Band bottom of a hexagonal array of quantum dots with space group P3₁12

A particle in the infinite continuum has H = −∇²/(4π²) + V. The cell is spanned by two unit vectors 120° apart and a perpendicular one of length 1. With centres in fractional coordinates, V = −5 in balls of radius 0.16 centred at (2/15, 1/3, 14/15), (2/15, 0.8, 1/15), (0.2, 1/3, 0.4), (0.2, 13/15, 0.6), (2/3, 0.8, 4/15) and (2/3, 13/15, 11/15); and V = 0 elsewhere. Bound its least energy E₀.

Bounds are rounded outwards (lower ones down, upper ones up), and each term in a sum's upper bound is rounded up. Percentage widths come from the printed numbers.

The balls fill f = 6×(4π/3)×0.16³/(√3/2) ≈ 0.11887 of the cell. So ⟨V⟩ ≈ −0.59435, its variance is σ² ≈ 2.6185, and −5 ≤ E₀ ≤ −0.594. Wave vectors are listed in the reciprocal basis, so exp(2πi G·r) is periodic for integers G = (h, j, l), and |G|² = (4/3)[h² + hj + j² + 0.75l²]. The ground state is periodic, and every wave but the constant has kinetic energy t = |G|² ≥ 1. Temple's bound fails, since 1 − 5 doesn't exceed ⟨V⟩. Capping all those t at 1 lowers H to 1 + V minus the projector on the constant. So E is a lower bound if 1 + V − E is positive, with harmonic mean at least 1. At E = −4.144 that mean is 1/(0.11887/0.144 + 0.88113/5.144) ≈ 1.0032.

The Fourier coefficients are V(G) = V f F S, where F = 3(sin x − x cos x)/x³ at x = 2π|G| × radius, and S is the mean of exp(−2πi G·r) over the centres. Let w sum |V(G)|² over a set of equivalent G, so that by Parseval the w total σ². Among the first shells, it vanishes for (0, 0, 1), (0, 0, 2) and (2, −1, 1). Off the constant, H ≥ t − 5, so by the Schur complement any E below −4 with Σ w/(t − 5 − E) ≤ ⟨V⟩ − E is a lower bound. Try E = −4.001, with F and w calculated from unrounded values:

G | count | t | x | F | S | w | w/(t − 0.999) ≤
(1, 0, 0) | 6 | 4/3 | 1.16 | 0.872 | 0.159 − 0.276i | 0.1636 | 0.4894
(1, 0, 1) | 12 | 7/3 | 1.54 | 0.783 | 0.138 | 0.0494 | 0.0371
(1, 1, 0) | 6 | 4 | 2.01 | 0.650 | −0.348 | 0.1082 | 0.0361
(1, 1, 1) | 6 | 5 | 2.25 | 0.578 | 0.066 + 0.114i | 0.0123 | 0.0031
(2, 0, 0) | 6 | 16/3 | 2.32 | 0.555 | −0.471 − 0.816i | 0.5798 | 0.1338
(1, 0, 2) | 12 | 16/3 | 2.32 | 0.555 | 0.344 − 0.546i | 0.5440 | 0.1256

The remaining 1.161, or 44% of σ², has t ≥ 19/3 and adds at most 0.2177. The total, 1.0428, is under ⟨V⟩ − E ≥ 3.4066, so E₀ ≥ −4.001, which beats −4.144.

In real space, cut out a ball of radius 0.235 around each dot, with a free (Neumann) wall, which can only lower the energy. These don't overlap, and H ≥ 0 between them. At E = −2.09 the radial solution sin(qr)/r has q ≈ 10.7183, no node, and u′/u ≈ −7.806 at r = 0.16. The outer solution, with decay rate 9.083 and no slope at the wall, has the lower value −7.807 there. Joined, they make a positive u with Hu ≥ Eu, so E₀ ≥ −2.09, which is better than −4.001.

Now keep all waves below t = Λ, and write [g] for a function's matrix in them. Schur's bound subtracts ([V²] − [V]²)/(Λ − 5 − E) from [V]. Capping the kinetic energy at Λ replaces [V] by [1/(Λ + V − E)]⁻¹ − Λ + E, since a positive g is at least [1/g]⁻¹. Either way, E is a lower bound if t plus that matrix has no eigenvalue below E.

waves | Λ | Ritz (upper) | Schur | capped | width/(⟨V⟩ − E₀) | time
1 | 1 | −0.59 | −4.65 | −4.15 | 452% | 5 ms
21 | 4 | −0.71 | −2.88 | −2.28 | 199% | 5 ms
59 | 19/3 | −1.14 | −2.22 | −1.74 | 76% | 12 ms
145 | 12 | −1.30 | −1.59 | −1.51 | 27% | 52 ms
405 | 25 | −1.372 | −1.431 | −1.425 | 6.7% | 0.7 s
1057 | 44 | −1.382 | −1.406 | −1.404 | 2.8% | 12 s

So −1.404 ≤ E₀ ≤ −1.382. The table's percentages take ⟨V⟩ − E₀ as 0.78765. From 145 waves on, the width falls about as Λ^−1.7. The Ritz state has kinetic energy 1.1, and 49% of its weight in the balls, which fill 12%.

Second-order perturbation theory has Σw/t ≈ 0.1227 + 0.0212 + 0.0271 + 0.0025 + 0.1087 + 0.1020, plus at most 0.1834. Its energy, in [−1.162, −0.978], is provably too high.

At other strengths:

V scaled by | ⟨V⟩ | capped, one wave | E₀ from 405 waves
−1 | 0.594 | 0.100 | [0.318, 0.330]
0.25 | −0.149 | −0.531 | [−0.1830, −0.1809]
1 | −0.594 | −4.144 | [−1.425, −1.372]
4 | −2.377 | −19.125 | [−13.94, −13.46]